Two unequal rooms joined by two doors

The hard box 0 < x < 9, 0 < y < 9 has a thin hard wall at x = 6, open for 0 < y < 1 and 4 < y < 7. Bound the lowest levels of the continuum −∇².

Bounds, including those on the lowest level's shift, are rounded outwards (lower ones down, upper ones up). Gaps, percentages and the shift come from the printed numbers.

Without the wall, the first levels are 2π²/81 = 0.2437 and 5π²/81 = 0.6092. With the doors shut, the first is 13π²/324 = 0.3960. At energy E, the mode sin qy with q = mπ/9 has κ = √(q² − E), and with unit value at the wall and zero at both ends, its slope drops there by D = κ(coth 6κ + coth 3κ).

Weinstein's method lowers the levels by relaxing ψ = 0 on the wall to the single condition ∫gψ dy = 0. Take g = 2 on (1.25, 3.75), 12 on (3.75, 4), 10 on (7, 7.25) and 1 on (7.25, 9), so that G = ∫g sin qy dy = [2 cos(5q/4) + 10 cos(15q/4) − 12 cos(4q) + 10 cos(7q) − 9 cos(29q/4) − cos(9q)]/q. At E = 0.354:

m | κ | D | G | G²/D ≤
1 | 0.48182i | −1.821 | 8.677 | −41.34
2 | 0.3652 | 0.8316 | 2.234 | 6.01
3 | 0.86176 | 1.733 | 2.977 | 5.12
4 | 1.2632 | 2.528 | −5.760 | 13.13
5 | 1.641 | 3.282 | 0.430 | 0.06
6 | 2.008 | 4.016 | 2.894 | 2.09
7 | 2.370 | 4.740 | −2.012 | 0.86
8 | 2.7284 | 5.457 | −1.384 | 0.36
9 | 3.0847 | 6.169 | −2.858 | 1.33
10 | 3.4396 | 6.879 | 1.057 | 0.17

The later terms add at most 11.31, for a total of at most −0.9. A negative total means that the constraint removes the one level below E, so λ₁ ≥ 0.354. From above, let ψ solve −∇²ψ = Eψ in each room. Across the doors it is piecewise linear, with 0 at the ends and 0 at 0.5, 5 at 4.5, 6 at 5.5 and 4 at 6.5. Its transform is F = [−10 sin(4q) + 9 sin(9q/2) + 3 sin(11q/2) + 6 sin(13q/2) − 8 sin(7q)]/q². At E = 0.362:

m | κ | D | F | F²D ≤
1 | 0.490054i | −2.3524 | 11.6947 | −321.7
2 | 0.3541 | 0.8146 | −6.933 | 39.2
3 | 0.8571 | 1.7243 | −5.2597 | 47.8
4 | 1.260 | 2.521 | 7.269 | 133.3
5 | 1.6383 | 3.277 | −0.279 | 0.3
6 | 2.006 | 4.012 | −2.961 | 35.2
7 | 2.368 | 4.736 | 0.595 | 1.7
8 | 2.727 | 5.454 | 0.240 | 0.4
9 | 3.0834 | 6.167 | 1.216 | 9.2
10 | 3.4384 | 6.877 | −0.619 | 2.7

The later terms add at most 49.1, for a total of at most −2.8. This has the sign of ∫|∇ψ|² − Eψ², so λ₁ ≤ 0.362. With several functions of each kind the sums become matrices, whose negative eigenvalues count the levels. The first row below starts afresh, with a constant g on each piece of wall and a single hat function in each door, and later rows subdivide these, most finely near the wall's tips. Levels that the first row already fixes to within 0.05% are left out.

functions g, ψ | λ₁ | λ₂ | λ₃ | λ₅ | λ₁'s gap/shift | time
2, 2 | 0.338 to 0.369 | 0.678 to 0.741 | 0.809 to 0.917 | 1.317 to 1.368 | 82% | 0.2 s
10, 7 | 0.3567 to 0.3602 | 0.7216 to 0.7274 | 0.857 to 0.871 | 1.359 to 1.362 | 9.3% | 0.2 s
19, 16 | 0.35794 to 0.35880 | 0.7237 to 0.7252 | 0.8616 to 0.8652 | 1.360 to 1.361 | 2.3% | 0.3 s
38, 35 | 0.358313 to 0.358386 | 0.7243 to 0.7245 | 0.8631 to 0.8635 | 1.360 to 1.361 | 0.19% | 0.6 s

The shift of λ₁ from the shut room is 0.03761 to 0.03769, and the table divides by the first. That is 25% of what removing the wall would give, with 44% of it open.